The monomer–dimer gas on the diamond lattice with two types of bond

The infinite diamond lattice has sites A and B in each cell (r₁,r₂,r₃). With a bare letter meaning cell 0, the bonds of type 1 are the translates of A–B and A–B(−1,0,0); those of type 2 are the translates of A–B(0,−1,0) and A–B(0,0,−1). Dimers cover bonds, no two sharing a site, with activity z on type 1 and 2z on type 2, where z = 1/4. Bound the pressure p = lim (ln Z)/N per site.

Bounds are rounded outwards (lower ones down, upper ones up). Gaps and percentages come from the printed numbers.

By Heilmann–Lieb the matching polynomial's roots are real, with squares x ≤ 4×5 = 20, as a path continues along bonds of total weight at most 5. So p is the mean of g(x) = ½ ln(1 + (1/4)x), whose derivatives alternate in sign. By Godsil, ⟨xᵏ⟩ counts closed walks of length 2k on the tree of self-avoiding paths, each outward step weighted by its activity over z.

From any site, the paths of 1, 2, … steps weigh 6, 26, 114, 498, 2178, and the closed walks of 2, 4, … steps 6, 6² + 2×5 + 2×2×4 = 62, 6³ + 2×6×26 + 2×5² + 2×2×4² + 114 = 756, then 10022 and 139836.
With four rings of 6 bonds per cell, of total weight 40, the mean first departs from that on the tree of all non-reversing paths at k = 6: 2020316 − 12×40/2 = 2020076.

For k = 0, 1, …, the moments mₖ = ⟨xᵏ⟩ begin 1, 6, 62, 756, 10022, 139836, 2020076, 29924712. The means of (20 − x)xᵏ begin 14, 58, 484, 5098, 60604, 776644.

A Gauss, Radau or Lobatto rule replaces the spectrum by a few weighted nodes with the same moments up to order K, fixing none, one or both ends of x's range as nodes. The others are the roots of a polynomial that is orthogonal under the weight which vanishes at those ends. The rule integrates a Hermite interpolant of g, whose remainder has one sign, so rules with a node at 0 give lower bounds and the others upper bounds.
K = 1: Lobatto gives (7/10) g(0) + (3/10) g(20), so p ≥ 0.268.
   Gauss gives g(6), so p ≤ 0.459.
K = 2: Radau gives (13/31) g(0) + (18/31) g(31/3), so p ≥ 0.370.
   Radau gives (98/111) g(29/7) + (13/111) g(20) ≈ 0.314 + 0.105, so p ≤ 0.419.
K = 3: Lobatto gives (853/2420) g(0) + 0.5963 g(242/29) + (173/3380) g(20) ≈ 0 + 0.3360 + 0.0459, so p ≥ 0.381.
   Gauss, from the roots of 13x² − 192x + 346, gives 0.6310 g((96 − √4718)/13) + 0.3690 g((96 + √4718)/13) ≈ 0.1332 + 0.2633, so p ≤ 0.397.
K = 4: Radau, from the roots of 173x² − 3315x + 12457, gives 0.26435 g(0) + 0.48564 g(5.1325) + 0.25001 g(14.029) ≈ 0 + 0.20046 + 0.18822, so p ≥ 0.3886.
   Radau, from the roots of 853x² − 10825x + 15357, gives 0.5589 g(1.627) + 0.41763 g(11.063) + 0.02351 g(20) ≈ 0.0954 + 0.2769 + 0.0211, so p ≤ 0.3934.
K = 5: Lobatto, from the roots of 5119x² − 87300x + 278561, gives 0.2359 g(0) + 0.4517 g(4.250) + 0.3013396 g(12.80416) + 0.011094 g(20) ≈ 0 + 0.163497 + 0.216261 + 0.009939, so p ≥ 0.3896.
   Gauss, from the roots of 3293x³ − 77610x² + 451417x − 386190, gives 0.4431 g(1.030) + 0.3795 g(7.647) + 0.1774 g(14.89) ≈ 0.0508 + 0.2028 + 0.1377, so p ≤ 0.3913.
K = 6: Radau, from the roots of 9195x³ − 256211x² + 2017410x − 3922699, gives 0.1917 g(0) + 0.374033 g(2.90352) + 0.30230 g(9.5089) + 0.131988 g(15.4517) ≈ 0 + 0.102062 + 0.183958 + 0.104379, so p ≥ 0.39039.
   Radau, from the roots of 657025x³ − 14121503x² + 72765550x − 52507707, gives 0.4051 g(0.8591) + 0.36804 g(6.6540) + 0.22167 g(13.980) + 0.005209 g(20) ≈ 0.03941 + 0.18027 + 0.16658 + 0.00467, so p ≤ 0.39093.

Gaps are relative to the last row's midpoint, p ≈ 0.391, and some odd K are skipped.
K | p ≥ | p ≤ | gap/p
6 | 0.39039 | 0.39093 | 0.14%
7 | 0.39050 | 0.39070 | 0.051%
8 | 0.390590 | 0.390655 | 0.017%
10 | 0.3906132 | 0.3906216 | 0.0021%
12 | 0.3906162 | 0.3906174 | 0.00031%
14 | 0.39061663 | 0.39061679 | 4.1×10⁻⁵%
These rules and 14 exact moments took 0.6 s. The Mayer series begins 3/4 − 31/32 + 63/32 − 5011/1024 ≈ −3.144, with growing terms. Over a range of z, K = 8 gives:
z | p ≥ | p ≤
1/16 | 0.146292 | 0.146293
1/8 | 0.247293 | 0.247297
1/4 | 0.390590 | 0.390655
1/2 | 0.57634 | 0.57704
1 | 0.7992 | 0.8032
5/2 | 1.135 | 1.155

The covered share of the sites is ρ = ⟨zx/(1 + zx)⟩. Its derivatives in x alternate too, and the rules without the top node are Padé approximants. These are the first few.
ρ ≤ 6z/(1 + 6z) = 0.6000
ρ ≥ 18z/(3 + 31z) ≥ 0.4186
ρ ≤ (78z + 346z²)/(13 + 192z + 346z²) ≤ 0.4978
ρ ≥ (1038z + 9164z²)/(173 + 3315z + 12457z²) ≥ 0.4674
ρ ≤ (19758z + 261494z² + 386190z³)/(3293 + 77610z + 451417z² + 386190z³) ≤ 0.4798
K = 14 gives 0.4763193 ≤ ρ ≤ 0.4763213. The Bethe approximation, which ignores rings, gives p ≈ 0.390605, and that lies 0.0030% of p below the lower bound.